Kerr modes with hopping on a triangle

The a are boson annihilation operators, with no limit on the numbers n = a†a. Enclose the lowest eigenvalue E₀ of
  (a) H = −4a₁†a₁ − 4a₂†a₂ − 4a₃†a₃ + a₁†²a₁² + a₂†²a₂² + a₃†²a₃² − (6a₂†a₁ + 6a₃†a₁ + 6a₃†a₂ + h.c.)
  (b) H = 2a₁†a₁ + 2a₂†a₂ + 2a₃†a₃ + a₁†²a₁² + a₂†²a₂² + a₃†²a₃² − (a₂†a₁ + a₃†a₁ + 3a₁² + a₃†a₂ + 3a₂² + 3a₃² + h.c.)
  (c) H = −2a₁†a₁ + 2a₂†a₂ + 2a₃†a₃ + 3a₁†²a₁² + a₂†²a₂² + a₃†²a₃² − (a₂†a₁ + a₃†a₁ + 8a₁² + a₃†a₂ + 8a₂² + 8a₃² + h.c.)
  (d) H = 6a₁†a₁ + 6a₂†a₂ + 6a₃†a₃ + a₁†²a₁² + a₂†²a₂² + a₃†²a₃² − (4a₂†a₁ + 4a₃†a₁ + 2a₁² + 4a₃†a₂ + 2a₂² + 2a₃² + h.c.)

Bounds are rounded outwards (lower ones down, upper ones up). Percentages come from the rounded numbers as printed.

(a) With |A|² = A†A, put each term that changes the n's into a square:
  6|a₁ − a₂|² = 6a₁†a₁ + 6a₂†a₂ − (6a₂†a₁ + h.c.)
  6|a₁ − a₃|² = 6a₁†a₁ + 6a₃†a₃ − (6a₃†a₁ + h.c.)
  6|a₂ − a₃|² = 6a₂†a₂ + 6a₃†a₃ − (6a₃†a₂ + h.c.)
Since a†²a² = n(n − 1), what is left is a function of each whole number n:
  n₁(n₁ − 1) − 16n₁ ≥ −72, at n₁ = 8
  n₂(n₂ − 1) − 16n₂ ≥ −72, at n₂ = 8
  n₃(n₃ − 1) − 16n₃ ≥ −72, at n₃ = 8
The squares are nonnegative, so adding all this gives E₀ ≥ −216.

For an upper bound, take coherent states with α = (2.8, 2.8, 2.8), which replace each a and a† by its α. Then ⟨H⟩ = −4·7.84 − 4·7.84 − 4·7.84 + 61.4656 + 61.4656 + 61.4656 − 12·7.84 − 12·7.84 − 12·7.84 = −191.9232.

Hence −216 ≤ E₀ ≤ −191.9232, a gap of 13% of the trial energy's depth below the vacuum (at 0).

(b) Take
  |a₁ − a₂|² = a₁†a₁ + a₂†a₂ − (a₂†a₁ + h.c.)
  |a₁ − a₃|² = a₁†a₁ + a₃†a₃ − (a₃†a₁ + h.c.)
  |a₂ − a₃|² = a₂†a₂ + a₃†a₃ − (a₃†a₂ + h.c.)
  |−3 + a₁²|² = 9 + a₁†²a₁² − (3a₁² + h.c.)
  |−3 + a₂²|² = 9 + a₂†²a₂² − (3a₂² + h.c.)
  |−3 + a₃²|² = 9 + a₃†²a₃² − (3a₃² + h.c.)
What is left is −27 and
  nothing on site 1
  nothing on site 2
  nothing on site 3
So E₀ ≥ −27.

For an upper bound, take coherent states with α = (1.8, 1.8, 1.8). Then ⟨H⟩ = 2·3.24 + 2·3.24 + 2·3.24 + 10.4976 + 10.4976 + 10.4976 − 2·3.24 − 2·3.24 − 6·3.24 − 2·3.24 − 6·3.24 − 6·3.24 = −26.8272.

Hence −27 ≤ E₀ ≤ −26.8272, a gap of 0.64% of the trial energy's depth below the vacuum (at 0).

(c) Take
  |a₁ − a₂|² = a₁†a₁ + a₂†a₂ − (a₂†a₁ + h.c.)
  |a₁ − a₃|² = a₁†a₁ + a₃†a₃ − (a₃†a₁ + h.c.)
  |a₂ − a₃|² = a₂†a₂ + a₃†a₃ − (a₃†a₂ + h.c.)
  (4/7)|−7 + 2a₁²|² = 28 + (16/7)a₁†²a₁² − (8a₁² + h.c.)
  |−8 + a₂²|² = 64 + a₂†²a₂² − (8a₂² + h.c.)
  |−8 + a₃²|² = 64 + a₃†²a₃² − (8a₃² + h.c.)
What is left is −156 and
  (5/7)n₁(n₁ − 1) − 4n₁ ≥ −54/7, at n₁ = 3
  nothing on site 2
  nothing on site 3
So E₀ ≥ −1146/7 ≥ −163.7143.

For an upper bound, take coherent states with α = (1.8, 2.8, 2.8). Then ⟨H⟩ = −2·3.24 + 2·7.84 + 2·7.84 + 3·10.4976 + 61.4656 + 61.4656 − 2·5.04 − 2·5.04 − 16·3.24 − 2·7.84 − 16·7.84 − 16·7.84 = −159.256.

Hence −163.7143 ≤ E₀ ≤ −159.256, a gap of 2.8% of the trial energy's depth below the vacuum (at 0).

(d) Take
  4|a₁ − a₂|² = 4a₁†a₁ + 4a₂†a₂ − (4a₂†a₁ + h.c.)
  4|a₁ − a₃|² = 4a₁†a₁ + 4a₃†a₃ − (4a₃†a₁ + h.c.)
  4|a₂ − a₃|² = 4a₂†a₂ + 4a₃†a₃ − (4a₃†a₂ + h.c.)
  (2/3)|−3 + a₁²|² = 6 + (2/3)a₁†²a₁² − (2a₁² + h.c.)
  (2/3)|−3 + a₂²|² = 6 + (2/3)a₂†²a₂² − (2a₂² + h.c.)
  (2/3)|−3 + a₃²|² = 6 + (2/3)a₃†²a₃² − (2a₃² + h.c.)
What is left is −18 and
  (1/3)n₁(n₁ − 1) − 2n₁ ≥ −4, at n₁ = 3
  (1/3)n₂(n₂ − 1) − 2n₂ ≥ −4, at n₂ = 3
  (1/3)n₃(n₃ − 1) − 2n₃ ≥ −4, at n₃ = 3
So E₀ ≥ −30.

For an upper bound, take coherent states with α = (1.8, 1.8, 1.8). Then ⟨H⟩ = 6·3.24 + 6·3.24 + 6·3.24 + 10.4976 + 10.4976 + 10.4976 − 8·3.24 − 8·3.24 − 4·3.24 − 8·3.24 − 4·3.24 − 4·3.24 = −26.8272.

Hence −30 ≤ E₀ ≤ −26.8272, a gap of 12% of the trial energy's depth below the vacuum (at 0).